A particle in a wavy disc with the harmonics 1 and 2

A hard wall follows (1.5ρ cos t, ρ sin t), with ρ = 1 + 0.3 cos t − 0.15 cos 2t. Bound the lowest eigenvalue λ of the continuum −∇² inside.

Bounds, including those on the sums u and v, are rounded outwards (lower ones down, upper ones up). Percentages come from the printed bounds.

The area is 1.584375π, so Faber–Krahn gives λ ≥ 3.650. In polar coordinates, these two sums solve −∇²ψ = k²ψ exactly, for k = 1.88 and 1.97:

u = J₀(1.88r) + 0.61 J₁(1.88r) cos θ + 0.29 J₂(1.88r) cos 2θ + 0.21 J₃(1.88r) cos 3θ
v = J₀(1.97r) + 0.84 J₁(1.97r) cos θ + 0.22 J₂(1.97r) cos 2θ + 0.28 J₃(1.97r) cos 3θ

Along the part of the wall that symmetry doesn't repeat, with each term rounded to three decimals and left out if that gives zero:

t | r, θ | u on the wall | v on the wall
0° | 1.725, 0.0° | −0.331 + 0.149 + 0.140 + 0.073 = 0.031 | −0.364 + 0.151 + 0.103 + 0.104 = −0.006
15° | 1.707, 10.1° | −0.323 + 0.155 + 0.131 + 0.062 = 0.025 | −0.357 + 0.161 + 0.098 + 0.089 = −0.009
30° | 1.649, 21.1° | −0.292 + 0.171 + 0.105 + 0.031 = 0.015 | −0.332 + 0.189 + 0.079 + 0.044 = −0.020
45° | 1.545, 33.7° | −0.226 + 0.190 + 0.054 − 0.012 = 0.006 | −0.275 + 0.225 + 0.041 − 0.017 = −0.026
60° | 1.403, 49.1° | −0.115 + 0.184 − 0.019 − 0.043 = 0.007 | −0.170 + 0.232 − 0.015 − 0.063 = −0.016
75° | 1.257, 68.1° | 0.022 + 0.120 − 0.089 − 0.037 = 0.016 | −0.037 + 0.158 − 0.070 − 0.054 = −0.003
90° | 1.150, 90.0° | 0.132 − 0.112 = 0.020 | 0.074 − 0.090 = −0.016
105° | 1.095, 111.9° | 0.190 − 0.130 − 0.077 + 0.027 = 0.010 | 0.134 − 0.176 − 0.061 + 0.040 = −0.063
120° | 1.060, 130.9° | 0.228 − 0.231 − 0.015 + 0.023 = 0.005 | 0.174 − 0.313 − 0.012 + 0.034 = −0.117
135° | 1.004, 146.3° | 0.289 − 0.295 + 0.036 + 0.005 = 0.035 | 0.236 − 0.404 + 0.029 + 0.007 = −0.132
150° | 0.926, 158.9° | 0.374 − 0.330 + 0.063 − 0.009 = 0.098 | 0.326 − 0.456 + 0.051 − 0.013 = −0.092
165° | 0.854, 169.9° | 0.452 − 0.343 + 0.070 − 0.013 = 0.166 | 0.408 − 0.477 + 0.057 − 0.020 = −0.032
180° | 0.825, 180.0° | 0.483 − 0.344 + 0.071 − 0.014 = 0.196 | 0.441 − 0.481 + 0.058 − 0.021 = −0.003

A fine grid with a bound on the second derivative proves u ≥ 0.0044 and v ≤ −0.0029 on the whole wall. As v(0) = 1, a nodal domain of v lies inside, so λ ≤ 1.97² = 3.8809. If u were negative somewhere inside, that nodal domain would have the level 1.88², and so by Faber–Krahn an area of at least 1.636π. The area 1.584375π is too small. So u is positive, and by Barta λ ≥ 1.88² = 3.5344, which falls short of the first bound. Linear programs for the coefficients, which must leave a margin for the gaps in the grid, give:

highest order | lower | upper | gap/upper | time
0 | 1.94 | none found | – | 0.2 s
1 | 3.02 | 4.46 | 32% | 0.3 s
2 | 3.42 | 4.12 | 17% | 0.5 s
4 | 3.61 | 3.80 | 5.0% | 0.6 s
7 | 3.658 | 3.740 | 2.2% | 0.9 s
11 | 3.680 | 3.719 | 1.0% | 1.0 s
17 | 3.684 | 3.715 | 0.83% | 1.4 s

The best lower bound, 3.684, beats Faber–Krahn by 0.93%.